Sharing out the kinetic energy in HeH₄⁵⁺ as a piece of the triangular lattice

Nuclei 1–5, of charges 1, 1, 2, 1, 1, are fixed in the xy plane at (0,0), (1,1), (3,1), (4,2) and (5,1), with x in units of 0.6 and y in units of 0.6√3. An electron in ℝ³, at distances r₁, …, r₅ from them, has H = −½Δ − 1/r₁ − 1/r₂ − 2/r₃ − 1/r₄ − 1/r₅ in atomic units. How well do fragments of fewer than 5 nuclei bound its ground energy E from below?

Bounds are rounded outwards (lower ones down, upper ones up). Gaps, and the percentages of them closed, come from the printed bounds.

The point group is Cs, and no two sites are equivalent. The distances are
site | to 1 | to 2 | to 3 | to 4 | to 5
1 | 0 | 1.2 | 2.08 | 3.17 | 3.17
2 | 1.2 | 0 | 1.2 | 2.08 | 2.4
3 | 2.08 | 1.2 | 0 | 1.2 | 1.2
4 | 3.17 | 2.08 | 1.2 | 0 | 1.2
5 | 3.17 | 2.4 | 1.2 | 1.2 | 0

If H is an average of Hamiltonians with charges on fewer sites, E is at least the average of their ground energies, since H's ground state is a trial state for each of these fragments. Single atoms do best with charge 6 each and the weights 1/6, 1/6, 1/3, 1/6 and 1/6, which gives E ≥ −18. For more sites, a search with linear programs picks weights, and charges in steps of 0.5. Beyond pairs it skips some sets of sites, favouring the most spread out. Pairs are certified in spheroidal coordinates, larger fragments by Birman–Schwinger.

With nearest-neighbour pairs:
−½Δ − 3/r₁ − 3/r₂ (sites 1.2 apart) ≥ −7.520, weight 1/3
−½Δ − 3/r₃ − 3/r₄ (sites 1.2 apart) ≥ −7.520, weight 1/3
−½Δ − 3/r₃ − 3/r₅ (sites 1.2 apart) ≥ −7.520, weight 1/3
The charges add up: (1/3)(3) = 1 on {1}; (1/3)(3) = 1 on {2}; (1/3)(3) + (1/3)(3) = 2 on {3}; (1/3)(3) = 1 on {4}; (1/3)(3) = 1 on {5}. So E ≥ −(1/3)(7.520) − (1/3)(7.520) − (1/3)(7.520) ≥ −7.520.

With all pairs:
−½Δ − 3/r₁ − 3/r₃ (sites 2.08 apart) ≥ −6.034, weight 1/3
−½Δ − 3/r₂ − 3/r₅ (sites 2.4 apart) ≥ −5.794, weight 1/3
−½Δ − 3/r₃ − 3/r₄ (sites 1.2 apart) ≥ −7.520, weight 1/3
The charges add up: (1/3)(3) = 1 on {1}; (1/3)(3) = 1 on {2}; (1/3)(3) + (1/3)(3) = 2 on {3}; (1/3)(3) = 1 on {4}; (1/3)(3) = 1 on {5}. So E ≥ −(1/3)(6.034) − (1/3)(5.794) − (1/3)(7.520) ≥ −6.450.

With triples:
−½Δ − 2/r₁ − 2/r₃ − 2/r₄ (sites 2.08, 3.17, 1.2 apart) ≥ −4.871, weight 1/2
−½Δ − 2/r₂ − 2/r₃ − 2/r₅ (sites 1.2, 2.4, 1.2 apart) ≥ −5.471, weight 1/2
The charges add up: (1/2)(2) = 1 on {1}; (1/2)(2) = 1 on {2}; (1/2)(2) + (1/2)(2) = 2 on {3}; (1/2)(2) = 1 on {4}; (1/2)(2) = 1 on {5}. So E ≥ −(1/2)(4.871) − (1/2)(5.471) ≥ −5.171.

With quadruples:
−½Δ − 1/r₁ − 1/r₂ − 2/r₃ − 1.5/r₄ (sites 1.2, 2.08, 3.17, 1.2, 2.08, 1.2 apart) ≥ −4.636, weight 1/3
−½Δ − 2/r₁ − 2/r₃ − 1.5/r₄ − 1/r₅ (sites 2.08, 3.17, 3.17, 1.2, 1.2, 1.2 apart) ≥ −5.171, weight 1/3
−½Δ − 2/r₂ − 2/r₃ − 2/r₅ (sites 1.2, 2.4, 1.2 apart) ≥ −5.471, weight 1/3
The charges add up: (1/3)(1) + (1/3)(2) = 1 on {1}; (1/3)(1) + (1/3)(2) = 1 on {2}; (1/3)(2) + (1/3)(2) + (1/3)(2) = 2 on {3}; (1/3)(1.5) + (1/3)(1.5) = 1 on {4}; (1/3)(1) + (1/3)(2) = 1 on {5}. So E ≥ −(1/3)(4.636) − (1/3)(5.171) − (1/3)(5.471) ≥ −5.093.

All 5 nuclei together, with 10 Sturmian shells each, give −5.003 ≤ E ≤ −4.974 in 2.2 s. Gaps are measured from −4.974.
fragments | site sets tried | lower | gap/(−E) | previous gap closed | added time
atoms | 5 | −18 | 262% | – | –
nearest-neighbour pairs | 5 | −7.520 | 51% | 80% | 0.1 s
all pairs | 10 | −6.450 | 30% | 42% | 0.2 s
triples | 7 | −5.171 | 4.0% | 87% | 8.9 s
quadruples | 4 | −5.093 | 2.4% | 40% | 25 s

By weight, the chosen pairs are 1.89 apart, against 1.89 over all 10 pairs. Searching again without one pair takes −6.450 to −6.831 for {1,3}, −6.530 for {2,5} and −6.530 for {3,4}. The pair bound lets each fragment choose its own state, with these uncertified moments:
state | ⟨−½Δ⟩ | ⟨1/r⟩ at 1 | ⟨1/r⟩ at 2 | ⟨1/r⟩ at 3 | ⟨1/r⟩ at 4 | ⟨1/r⟩ at 5
{1,3}, charges 3, 3 | 4.17 | 1.70 | – | 1.70 | – | –
{2,5}, charges 3, 3 | 4.30 | – | 1.68 | – | – | 1.68
{3,4}, charges 3, 3 | 4.01 | – | – | 1.92 | 1.92 | –
all 5 | 2.1 | 0.477 | 0.838 | 2.03 | 0.894 | 0.870
On average they pay 4.16 of kinetic energy for 10.6 of attraction, where the real state pays 2.1 for 7.1.

The nuclei repel by at least 9.156, so the −7.520 from nearest-neighbour pairs, unlike the atoms' bound, puts this geometry above −2, the energy of He⁺ and 4 distant bare nuclei.